Ising model on the honeycomb lattice, with J₁, J₂, J₄, J₅, J₆ and h

The infinite honeycomb lattice consists of the integer points (x, y) with x − y not divisible by 3, with metric R² = x² + xy + y². Each site has a spin σ = ±1, and H = Σ J σᵢσⱼ − Σ h σᵢ, counting each pair once, with couplings labelled by symmetry class.

class | R² | example | pairs per site
1 | 1 | (1,0) to (0,1) | 3/2
2 | 3 | (2,0) to (0,1) | 3
4 | 7 | (−2,0) to (0,1) | 3
5 | 9 | (−2,0) to (1,0) | 3
6 | 12 | (−2,0) to (0,2) | 3

Bound the ground-state energy per site, E₀, for (J₁, J₂, J₄, J₅, J₆, h) = (−6, 2, 4, −1, 3, 11), (12, 1, −1, 1, 1, 46), (−8, 3, 2, 1, 1, 7), (8, 1, −1, 1, 1, 2) and (5, 2, 1, 1, 1, 28).

With spatial averages M = ⟨σ⟩ and C = ⟨σᵢσⱼ⟩, the energy per site is E = (3/2)J₁C₁ + 3J₂C₂ + 3J₄C₄ + 3J₅C₅ + 3J₆C₆ − hM. An inequality that holds in every state of a small cluster can be averaged over all the cluster's symmetry images. That makes it a linear constraint on these moments in any configuration, periodic or not. Below, a, b, c, … are the values on a cluster's sites, in order, and brackets give the classes of their pairs. Each step adds a constraint that the last optimum violates, and minimizes E again. The steps were picked from a wider search, with the final certificate known.

For (−6, 2, 4, −1, 3, 11), E = −11M − 9C₁ + 6C₂ + 12C₄ − 3C₅ + 9C₆. Term by term, E ≥ −50 at the moments (M, C₁, C₂, C₄, C₅, C₆) = (1, 1, −1, −1, 1, −1).
On the pair a (−2,0), b (0,1) [in class 4], L₁ = ⟨(1−a)(1−b)⟩ = 1 − 2M + C₄ ≥ 0. It was −2 at the last optimum; now linear programming gives E ≥ −39 at (0, 1, −1, −1, 1, −1).
On the triangle a (1,0), b (2,0), c (0,1) [ab, ac in class 1; bc in 2], ⟨(b+c−a)²⟩ = 3 − 4C₁ + 2C₂ ≥ 1, as the sum is odd, so L₂ = 1 − 2C₁ + C₂ ≥ 0. It was −2; now E ≥ −30 at (0, 0, −1, −1, 1, −1).
On (1,−1), (−2,0), (0,2) [ab, ac in 4; bc in 6], (a+b+c)² ≥ 1 gives L₃ = 1 + 2C₄ + C₆ ≥ 0. It was −2; now E ≥ −47/2 at (1/2, 0, −1, 0, 1, −1).
On (2,−2), (−2,0), (0,2) [all pairs in class 6], (a+b+c)² ≥ 1 gives L₄ = 1 + 3C₆ ≥ 0. It was −2; now E ≥ −59/3 at (1/3, 0, −1, −1/3, 1, −1/3).
On (−2,0), (1,0), (0,1) [bc in 1; ac in 4; ab in 5], (a−b+c)² ≥ 1 gives L₅ = 1 − C₁ + C₄ − C₅ ≥ 0. It was −1/3; now E ≥ −56/3 at (1/3, 0, −1, −1/3, 2/3, −1/3).
On (2,0), (0,1), (1,2) [all pairs in class 2], (a+b+c)² ≥ 1 gives L₆ = 1 + 3C₂ ≥ 0. It was −2; now E ≥ −50/3 at (1/3, 1/3, −1/3, −1/3, 1/3, −1/3).
On a (1,0), b (0,1), c (3,1), d (0,2) [ab, bd in 1; ad in 2; ac, cd in 4; bc in 5], ⟨(a−b+c+d−1)²⟩ = 5 − 4M − 4C₁ + 2C₂ + 4C₄ − 2C₅ ≥ 1, so L₇ = 2 − 2M − 2C₁ + C₂ + 2C₄ − C₅ ≥ 0. It was −2/3; now E ≥ −44/3 at (1/3, 1/3, −1/3, −1/3, −1/3, −1/3).
On a (0,−2), b (1,0), c (2,0), d (−2,2) [bc in 1; ab, bd in 4; ac, ad, cd in 6], ⟨(a+b+c+d−1)²⟩ = 5 − 8M + 2C₁ + 4C₄ + 6C₆ ≥ 1, so L₈ = 2 − 4M + C₁ + 2C₄ + 3C₆ ≥ 0. It was −2/3; now E ≥ −83/6 at (1/6, 1/3, −1/3, −1/3, 0, −1/3).
On the centred triangle a (1,−1), b (1,0), c (2,0), d (0,1) [ab, bc, bd in 1; ac, ad, cd in 2], ⟨(a−b+c+d−1)²⟩ = 5 − 4M − 6C₁ + 6C₂ ≥ 1, so L₉ = 2 − 2M − 3C₁ + 3C₂ ≥ 0. It was −1/3; now E ≥ −68/5 at (1/5, 7/15, −1/15, −1/3, −1/15, −1/3).
The certificate is E + 68/5 = (9/10)L₂ + (21/10)L₃ + (7/5)L₄ + 3L₇ + (9/10)L₈ + (7/10)L₉, in which no term is negative. From above, a search of periodic cells suggests σ = −1 only where x + y ≡ 0, 1 mod 5 (10-site cell). Per cell 4 of 15, 16 of 30, 20 of 30, 16 of 30 and 20 of 30 pairs are antiparallel, which matches the optimum, so E₀ = −68/5.
Relative to the ordering energy (a uniformly random configuration’s energy minus this one’s), 68/5, the gap went 268%, 187%, 121%, 73%, 45%, 37%, 23%, 7.8%, 1.7%, 0, and dropping one constraint reopens it to 2.9% (L₂), 19% (L₃), 6.6% (L₄), 5.9% (L₇), 2.9% (L₈) or 1.7% (L₉). For general couplings the multipliers are (48J₅ + 3h − 18J₁ − 42J₂)/10 on L₂, (3J₁ + 12J₂ + 15J₄ + 12J₅ − 3h)/10 on L₃, (2J₁ + 8J₂ − 5J₄ − 22J₅ + 10J₆ − 2h)/10 on L₄, −3J₅ on L₇, (18J₅ + 3h − 3J₁ − 12J₂)/10 on L₈ and (6J₁ + 24J₂ − 6J₅ − h)/10 on L₉. Varying h alone, the proof holds for 8 ≤ h ≤ 18. Above 18 the structure is beaten by σ = −1 only where x + y ≡ 0, 1 mod 6 (12-site cell), with moments (1/3, 5/9, 1/9, −1/9, 1/9, −1/3).

For (12, 1, −1, 1, 1, 46), E = −46M + 18C₁ + 3C₂ − 3C₄ + 3C₅ + 3C₆. With L₁ to L₉, E ≥ −70 at (1, −1, −1/3, 1, −1, 1/3).
On (1,0), (0,1) [in class 1], L₁₀ = ⟨(1−a)(1−b)⟩ = 1 − 2M + C₁ ≥ 0. It was −2; now E ≥ −32 at (1, 1, 1, 1, −1, −1/3).
On (−2,0), (0,2) [in class 6], L₁₁ = ⟨(1−a)(1−b)⟩ = 1 − 2M + C₆ ≥ 0. It was −4/3; now E ≥ −30 at (1/2, 0, −1/3, 1, −1, 0).
On (−2,0), (1,0) [in class 5], L₁₂ = ⟨(1−a)(1−b)⟩ = 1 − 2M + C₅ ≥ 0. It was −1; now E ≥ −82/3 at (1/3, −1/3, −1/3, 1, −1/3, −1/3).
On (1,0), (3,1), (0,2) [ac in 2; ab, bc in 4], (a−b+c)² ≥ 1 gives L₁₃ = 1 + C₂ − 2C₄ ≥ 0. It was −4/3; now E ≥ −76/3 at (1/3, −1/3, −1/3, 1/3, −1/3, −1/3).
On the regular hexagon a (2,0), b (0,1), c (3,1), d (−1,3), e (2,3), f (0,4) [ab, ac, bd, ce, df, ef in 2; ad, ae, bc, bf, cf, de in 5; af, be, cd in 6], ⟨(a+b+c+d+e+f−3)²⟩ = 15 − 36M + 12C₂ + 12C₅ + 6C₆ ≥ 1, so L₁₄ = 7 − 18M + 6C₂ + 6C₅ + 3C₆ ≥ 0. It was −4; now E ≥ −73/3 at (1/3, −1/3, 1/3, 2/3, −1/3, −1/3).
On the sites of L₃, (b+c−a)² ≥ 1 gives L₁₅ = 1 − 2C₄ + C₆ ≥ 0. It was −2/3; now E ≥ −71/3 at (2/3, 1/3, 1/3, 2/3, 1/3, 1/3).
On the centred hexagon a (2,−2), b (0,−1), c (3,−1), d (1,0), e (−1,1), f (2,1), g (0,2) [ab, ac, ad, bd, be, cd, cf, de, df, dg, eg, fg in 2; ae, af, bc, bg, cg, ef in 5; ag, bf, ce in 6], ⟨(a+b+c+d+e+f+g−4)²⟩ = 23 − 56M + 24C₂ + 12C₅ + 6C₆ ≥ 1, so L₁₆ = 11 − 28M + 12C₂ + 6C₅ + 3C₆ ≥ 0. It was −2/3; now E ≥ −118/5 at (3/5, 1/5, 1/3, 3/5, 1/5, 1/5).
The certificate is E + 118/5 = 18L₁₀ + (3/10)L₁₁ + (3/5)L₁₂ + (3/10)L₁₄ + (3/2)L₁₅ + (1/10)L₁₆. Take σ = −1 only where 4x − y ≡ 1, 8, 10, 17 mod 30 (20-site cell). Per cell 12 of 30, 20 of 60, 12 of 60, 24 of 60 and 24 of 60 pairs are antiparallel, which matches the optimum, so E₀ = −118/5.
Relative to the ordering energy, 118/5, the gap went 197%, 36%, 27%, 16%, 7.3%, 3.1%, 0.28%, 0, and dropping one constraint reopens it to 146% (L₁₀), 0.64% (L₁₁), 1.7% (L₁₂), 1.7% (L₁₄), 3.1% (L₁₅) or 0.28% (L₁₆). As M = 3/5 − (3/10)L₁₁ − (3/5)L₁₂ + (1/5)L₁₄ − (1/10)L₁₆, any configuration within ε of E₀ has 3/5 − ε ≤ M ≤ 3/5 + (2/3)ε.

For (−8, 3, 2, 1, 1, 7), E = −7M − 12C₁ + 9C₂ + 6C₄ + 3C₅ + 3C₆. With L₁ to L₁₆, E ≥ −13 at (0, 1/3, −1/3, −1, −1, 1).
On the sites of L₁₄, ⟨(a+b+c+d+e+f−1)²⟩ = 7 − 12M + 12C₂ + 12C₅ + 6C₆ ≥ 1, so L₁₇ = 1 − 2M + 2C₂ + 2C₅ + C₆ ≥ 0. It was −2/3; now E ≥ −12 at (0, 1/2, 0, −1, −1, 1).
On the sites of L₁₃, (a+b+c)² ≥ 1 gives L₁₈ = 1 + C₂ + 2C₄ ≥ 0. It was −1; now E ≥ −58/5 at (1/5, 3/5, 1/5, −3/5, −3/5, 1/5).
On a (0,−1), b (1,−1), c (−2,0), d (−1,0), e (1,0), f (0,1), g (0,2), add these lines, whose means follow the arrows:
  −(ab + ad + be + cd + ef + fg) → −6C₁
  ae − df → 0, in class 2
  bc + bg + cf + dg → 4C₄
  −(ag + ce) → −2C₅
Over 2⁷ states the least sum is −4, so L₁₉ = 2 − 3C₁ + 2C₄ − C₅ ≥ 0. It was −2/5; now E ≥ −76/7 at (1/7, 3/7, −1/7, −3/7, −1/7, −1/7).
The certificate is E + 76/7 = (5/2)L₂ + (3/14)L₃ + (5/7)L₇ + (39/14)L₁₇ + (3/14)L₁₈ + (13/7)L₁₉. Take σ = −1 only where 4x − y ≡ 1, 2, 5, 7, 10, 11 mod 21 (14-site √7×√7 cell). Per cell 6 of 21, 24 of 42, 30 of 42, 24 of 42 and 24 of 42 pairs are antiparallel, which matches the optimum, so E₀ = −76/7.
Relative to the ordering energy, 76/7, the gap went 20%, 11%, 6.8%, 0, and dropping one constraint reopens it to 11% (L₂), 0.29% (L₃), 14% (L₁₇), 1.3% (L₁₈) or 6.8% (L₁₉). Dropping just L₇ costs nothing. The simpler choice of σ = −1 only where x + y ≡ 0, 1 mod 5 (10-site cell) has moments (1/5, 7/15, −1/15, −1/3, −1/15, −1/3), so the certificate's nonzero term is L₁₈ = 4/15, and it lies (3/14)·(4/15) = 2/35 above the lower bound.

For (8, 1, −1, 1, 1, 2), E = −2M + 12C₁ + 3C₂ − 3C₄ + 3C₅ + 3C₆. With L₁ to L₁₉, E ≥ −16 at (−1, −1, −1/3, 1/3, −1, −1/3).
On the sites of L₂, (a+b+c)² ≥ 1 gives L₂₀ = 1 + 2C₁ + C₂ ≥ 0. It was −4/3; now E ≥ −14 at (0, −1, 1, 1/3, −1, −1/3).
On (0,−1), (1,0), (2,0) [bc in 1; ab in 2; ac in 4], (b+c−a)² ≥ 1 gives L₂₁ = 1 + C₁ − C₂ − C₄ ≥ 0. It was −4/3; now E ≥ −94/9 at (−1/9, −7/9, 5/9, −1/3, −1, −1/3).
On (0,1), (3,1), (0,4) [all pairs in class 5], (a+b+c)² ≥ 1 gives L₂₂ = 1 + 3C₅ ≥ 0. It was −2; now E ≥ −48/5 at (1/5, −3/5, 1/5, 1/5, −1/3, −1/3).
On a (−2,0), b (1,0), c (0,1), d (0,2) [bc, cd in 1; bd in 2; ac in 4; ab in 5; ad in 6], ⟨(a+b+c+d−1)²⟩ = 5 − 8M + 4C₁ + 2C₂ + 2C₄ + 2C₅ + 2C₆ ≥ 1, so L₂₃ = 2 − 4M + 2C₁ + C₂ + C₄ + C₅ + C₆ ≥ 0. It was −4/15; now E ≥ −316/33 at (5/33, −19/33, 5/33, 3/11, −1/3, −1/3).
On a (1,0), b (2,0), c (−1,1), d (0,1), e (2,1), f (3,1), g (0,2), k (1,2), add:
  −2(a + b + d + e + g + k) → −12M
  5(ad + be + dg + ek) + 3(cd + ef) + 2(ab + gk) → 30C₁
  5(ag + bk) − (ae + bd + dk + eg) → 6C₂
  −3(af + bc + ck + fg) → −12C₄
  −3(ce + df) → −6C₅
  2(ak + bg) − 4de → 0, in a further class 3, with R² = 4
Over 2⁸ states the least sum is −18, so L₂₄ = 3 − 2M + 5C₁ + C₂ − 2C₄ − C₅ ≥ 0. It was −8/33; now E ≥ −28/3 at (1/9, −17/27, 7/27, 1/9, −1/3, −1/3).
The certificate is E + 28/3 = L₄ + 3L₂₀ + L₂₁ + (4/3)L₂₂ + L₂₄. Take σ = −1 only at (0,−1), (2,0), (−1,1), (0,1), (1,2), (1,3), with periods (3,−3), (3,3) (12-site cell). Per cell 14 of 18, 16 of 36, 12 of 36, 24 of 36 and 24 of 36 pairs are antiparallel, and the moments are (0, −5/9, 1/9, 1/3, −1/3, −1/3), so E₀ = −28/3.
Relative to the ordering energy, 28/3, the gap went 71%, 50%, 12%, 2.9%, 2.6%, 0, and dropping one constraint reopens it to 8.9% (L₄), 39% (L₂₀), 14% (L₂₁), 12% (L₂₂) or 2.6% (L₂₄). The simpler choice of σ = −1 only where x − y ≡ 1, 4, 8, 11 mod 12 (8-site cell) has moments (0, −2/3, 1/3, 0, −1/3, −1/3), so the certificate's nonzero term is L₂₄ = 1/3, and it lies 1/3 above the lower bound.

For (5, 2, 1, 1, 1, 28), E = −28M + (15/2)C₁ + 6C₂ + 3C₄ + 3C₅ + 3C₆. With L₁ to L₂₄, E ≥ −505/38 at (7/19, −5/19, −1/3, −5/19, 29/57, 5/57).
On (2,0), (0,1) [in class 2], L₂₅ = ⟨(1−a)(1−b)⟩ = 1 − 2M + C₂ ≥ 0. It was −4/57; now E ≥ −343/26 at (5/13, −3/13, −3/13, −3/13, 5/13, 1/13).
On a (2,−2), b (0,−1), c (1,−1), d (3,−1), e (1,0), f (2,0), g (−1,1), k (0,1), l (2,1), m (0,2), add:
  −3(c + f + k) − 5(a + b + d + e + g + l + m) → −44M
  ac + bc + ce + df + ef + ek + fl + gk + km → 9C₁
  ab + ad + ae + be + bg + de + dl + eg + el + em + gm + lm → 12C₂
  ak + bf + cl + cm + dk + fg → 6C₄
  ag + al + bd + bm + dm + gl → 6C₅
  2(am + bl + dg) → 6C₆
Over 2¹⁰ states the least sum is −17, so L₂₆ = 17 − 44M + 9C₁ + 12C₂ + 6C₄ + 6C₅ + 6C₆ ≥ 0. It was −44/13; now E ≥ −23/2 at (3/5, 1/5, 1/5, 1/5, 7/15, 1/5).
The certificate is E + 23/2 = 3L₁₀ + (1/2)L₂₆. Take σ = −1 only at (0,−1), (5,0), (0,1), (2,1), (1,3), (1,5), with periods (3,3), (−3,6) (18-site 3×3 cell). Per cell 18 of 27, 24 of 54, 24 of 54, 36 of 54 and 24 of 54 pairs are antiparallel, and the moments are (1/3, −1/3, 1/9, 1/9, −1/3, 1/9), so E₀ = −23/2.
Relative to the ordering energy, 23/2, the gap went 16%, 15%, 0, and dropping one constraint reopens it to 15% (L₁₀) or 15% (L₂₆). The simpler choice of σ = −1 only at (0,1), (2,1), with periods (2,2), (−2,4) (8-site 2×2 cell) has moments (1/2, 0, 0, 0, 0, 1), so the certificate's nonzero term is L₂₆ = 1, and it lies (1/2)·1 = 1/2 above the lower bound.

The searches whose results were kept took 1 s.